Moment hierarchy for the spin-1/2 XY model on the triangle-decorated square-octagon lattice, J = (1, 1, 1, 1)

Spins 1/2 with Pauli matrices X, Y, Z sit on the infinite square-octagon lattice with an extra site joined to both ends of every bond. Its 2D cell has ten sites (A1 to A4, B1 to B4, C1, C2), and A4(0,−1) is A4 shifted by (0,−1) cells. Each cell's 18 bonds form four symmetry classes:
class 1, J₁ = 1: A1–A2, A1–A3, A2–A4, A3–A4 (original bonds, making squares)
class 2, J₂ = 1: A1–B1, A1–B4, A2–B1, A2–B3, A3–B2, A3–B4, A4–B2, A4–B3 (making octagons)
class 3, J₃ = 1: A1–A4(0,−1), A2–A3(−1,0) (original bonds, making dimers)
class 4, J₄ = 1: A1–C1, A2–C2, A3–C2(1,0), A4–C1(0,1) (making three-site paths)
H = Σ J (XᵢXⱼ + YᵢYⱼ) counts each bond once. Bound the ground-state energy per site, e.

Bounds and proved ranges are rounded outwards (lower ends down, upper ends up), and a tiny safety margin can shift even round values. Gaps and percentages come from the printed numbers.

Let t₁, t₂, t₃, t₄ be the means of ⟨XX + YY⟩ over each class. Then e = 0.4 t₁ + 0.8 t₂ + 0.2 t₃ + 0.4 t₄. Averaged over spin rotations about z, a bond has ⟨XX⟩ = ⟨YY⟩ = t/2. Squares give a first bound. Products are symmetrized, so that anticommuting strings cancel, and a string outside H is bounded by ±1.
Call A1 site 0 and A2, A3, B1, B4, A4(0,−1), C1 sites 1 to 6, with T₁ = X₀X₁+X₀X₂+Y₀Y₁+Y₀Y₂, T₂ = X₀X₃+X₀X₄+Y₀Y₃+Y₀Y₄, T₃ = X₀X₅+Y₀Y₅ and T₄ = X₀X₆+Y₀Y₆. For V = 5.8 + 0.8 T₁ + 0.5 T₂ + T₃ + T₄,
  0 ≤ V² = 33.64 + 9.28 T₁ + 5.8 T₂ + 11.6 T₃ + 11.6 T₄ + 0.64 T₁² + 0.8 T₁T₂ + 1.6 T₁T₃ + 1.6 T₁T₄ + 0.25 T₂² + T₂T₃ + T₂T₄ + T₃² + 2T₃T₄ + T₄².
On average T₁ = 2t₁, T₂ = 2t₂, T₃ = t₃, T₄ = t₄, T₁² ≤ 12, T₁T₂ ≤ 4 + 2t₂, T₁T₃ ≤ 4, T₁T₄ ≤ 4, T₂² ≤ 12, T₂T₃ ≤ 4, T₂T₄ ≤ 4, T₃² ≤ 4, T₃T₄ = t₄ and T₄² ≤ 4, so 18.56 t₁ + 13.2 t₂ + 11.6 t₃ + 13.6 t₄ ≥ −76.32.
Call B1 site 0 and A1, A2 sites 1 to 2, with T₁ = X₀X₁+X₀X₂+Y₀Y₁+Y₀Y₂. For V = 2.3 + T₁,
  0 ≤ V² = 5.29 + 4.6 T₁ + T₁².
On average T₁ = 2t₂ and T₁² ≤ 8 + 2t₁, so 2t₁ + 9.2 t₂ ≥ −13.29.
Call C1 site 0 and A1, A4(0,−1) sites 1 to 2, with T₁ = X₀X₁+X₀X₂+Y₀Y₁+Y₀Y₂. For V = 2.4 + T₁,
  0 ≤ V² = 5.76 + 4.8 T₁ + T₁².
On average T₁ = 2t₄ and T₁² ≤ 8 + 2t₃, so 2t₃ + 9.6 t₄ ≥ −13.76.
Multiplying by 0.01331, 0.06786 and 0.02281 and adding gives e ≥ −2.23155 + R, with the remainder R = 0.01725 t₁ − 0.000004 t₂ − 0.00002 t₃ + 0.000008 t₄ (rounded away from zero). Since t₁ ≥ −2, t₂ ≤ 2, t₃ ≤ 2 and t₄ ≥ −2, R ≥ −0.03457. So e ≥ −2.2662.

Any state bounds e from above. These repeat a unit along the given cell vectors, perhaps with commuting or disjoint gates on top, so that interval arithmetic can evaluate them on the infinite lattice.
optimized unit | repeated by | e ≤
20 unentangled spins | (1,1) (1,−1) | −0.875 + 10⁻⁶
20 spins with 36 commuting gates exp(−iθSᶻSᶻ), one a bond, in local axes | (1,1) (1,−1) | −1.0487
one 10-site cluster | (1,0) (0,1) | −1.0662
two 10-site clusters joined by four 4-site gates | (1,0) (0,2) | −1.0865

The matrix ⟨P†Q⟩ over any list of operators is positive semidefinite in every state. A ground state averaged over symmetries keeps its energy, so entries can be equated under translations and 8 point operations, and many vanish or coincide by spin symmetries and time reversal. Optimizing over the remaining entries, or moments, is a semidefinite program, whose dual certificate is verified in interval arithmetic. Lists are centred on A1, B1 and C1, with 1 included, and reach is the sum of an operator's sites' distances from the centre, in bonds. For example, with A1, A2, B1, A4(0,−1) as sites 0 to 3, the matrix's real part includes
P \ Q | X₀ | X₁ | X₂ | iZ₀Y₂ | iZ₀Y₃
X₀ | 1 | (1/2)t₁ | (1/2)t₂ | (1/2)t₂ | (1/2)t₃
X₁ | (1/2)t₁ | 1 | (1/2)t₂ | 0 | 0
X₂ | (1/2)t₂ | (1/2)t₂ | 1 | −⟨Z₀Z₂⟩ | 0
iZ₀Y₂ | (1/2)t₂ | 0 | −⟨Z₀Z₂⟩ | 1 | ⟨Y₂Y₃⟩
iZ₀Y₃ | (1/2)t₃ | 0 | 0 | ⟨Y₂Y₃⟩ | 1

rung | operators added (how many at each centre) | moments | e ≥ | relative gap to −1.0865 | uncertified t₁, t₂, t₃, t₄ | seconds
1 | X, Y, Z to reach 1 (21+9+9); H's own bond strings to reach 1 (12+4+4) | 22 | −1.4193 | 31% | −0.56, −0.90, −0.56, −0.90 | <0.1
2 | X, Y, Z to reach 2 (54+33+33); H's own bond strings to reach 3 (42+22+22) | 192 | −1.2001 | 10% | −0.51, −0.75, −0.51, −0.74 | <0.1
3 | other Pauli strings on bonds to reach 2 (63+21+21) | 297 | −1.2001 | 10% | −0.30, −0.85, −0.31, −0.85 | 0.1
4 | products of spins two steps apart to reach 2 (207+72+72) | 1291 | −1.1649 | 7.2% | −0.17, −0.89, −0.17, −0.89 | 1
5 | three-spin products to reach 2 (405+27+27) | 1291 | −1.1371 | 4.7% | −0.06, −0.92, −0.06, −0.92 | 2
6 | H's own bond strings to reach 6 (108+72+78); other Pauli strings on bonds to reach 4 (189+112+105); three-spin products to reach 3 (729+243+243) | 3711 | −1.1289 | 3.9% | −0.05, −0.92, −0.04, −0.92 | 26
Three-spin products live on connected triples.

Starting from rung 5's −1.1371, each group of operators is either dropped or extended by one shell, and the extensions' gains were used to choose rung 6:
operators | e ≥ if dropped | next reach (how many) | moments | e ≥ if extended
X, Y, Z | −1.1371 | 3 (105+72+75) | 2601 | −1.1369
H's own bond strings | −1.1383 | 4 (54+32+30) | 1477 | −1.1351
other Pauli strings on bonds | −1.1387 | 3 (147+77+77) | 2018 | −1.1320
products of spins two steps apart | −1.1392 | 3 (333+144+144) | 2568 | −1.1338
three-spin products | −1.1649 | 3 (729+243+243) | 2018 | −1.1310
Dropping three-spin products costs most, 0.0278 or 55% of that rung's gap. Of the extensions that were run, that of three-spin products gains most, 0.0061 or 12% of that rung's gap. Adding products of spins two steps apart gained 0.0352 at first, but only 0.0021 of that is lost by dropping them now.

Rung 6 raises the −2.2662 worked out above to −1.1289, with a separate certificate that isn't printed. So −1.1289 ≤ e ≤ −1.0865, which is 0.2115 to 0.2539 below the unentangled state's −0.875. Diagonalizing 10 sites with periods (1,0) (0,1) gives an uncertified −1.1023. Minimizing and maximizing a mean under rung 5 and e ≤ −1.0865 bounds it too.
symmetry-averaged mean | rung 6, uncertified | best trial state | proved range
t₁ | −0.047 | 0.139 | −0.867 to 0.574
t₂ | −0.917 | −0.978 | −1.212 to −0.465
t₃ | −0.043 | 0.104 | not run
t₄ | −0.920 | −0.952 | −1.315 to −0.306
XX on A1–A4 (2 steps) | 0.099 | not run | −0.533 to 0.574
XX on A1–B2 (2 steps) | −0.074 | not run | −0.391 to 0.405
XX on A1–C1(0,1) (3 steps) | −0.157 | not run | −0.843 to 0.838
XX on A1–B1(1,0) (3 steps) | −0.128 | not run | not run
XX on A1–A4(1,−1) (4 steps) | 0.150 | not run | not run

At other values of J₂, rung 5 and a state with commuting gates, its repeating unit and angles chosen afresh for each row, give these bounds, beside the rung's uncertified means:
J₂ | e ≥ | e ≤ | relative gap | t₁ | t₂ | t₃ | t₄ | XX on A1–A4
0.25 | −0.8775 | −0.7820 | 12% | −1.24 | −0.15 | −0.18 | −0.79 | 0.46
0.5 | −0.9197 | −0.8130 | 13% | −1.12 | −0.28 | −0.18 | −0.82 | 0.37
0.75 | −0.9937 | −0.8678 | 15% | −0.81 | −0.49 | −0.16 | −0.86 | 0.22
1.25 | −1.3429 | −1.2630 | 6.3% | 0.32 | −1.11 | −0.03 | −0.89 | 0.20
1.5 | −1.5730 | −1.4832 | 6.1% | 0.49 | −1.18 | −0.08 | −0.83 | 0.25
2 | −2.0606 | −1.9350 | 6.5% | 0.63 | −1.24 | −0.14 | −0.74 | 0.29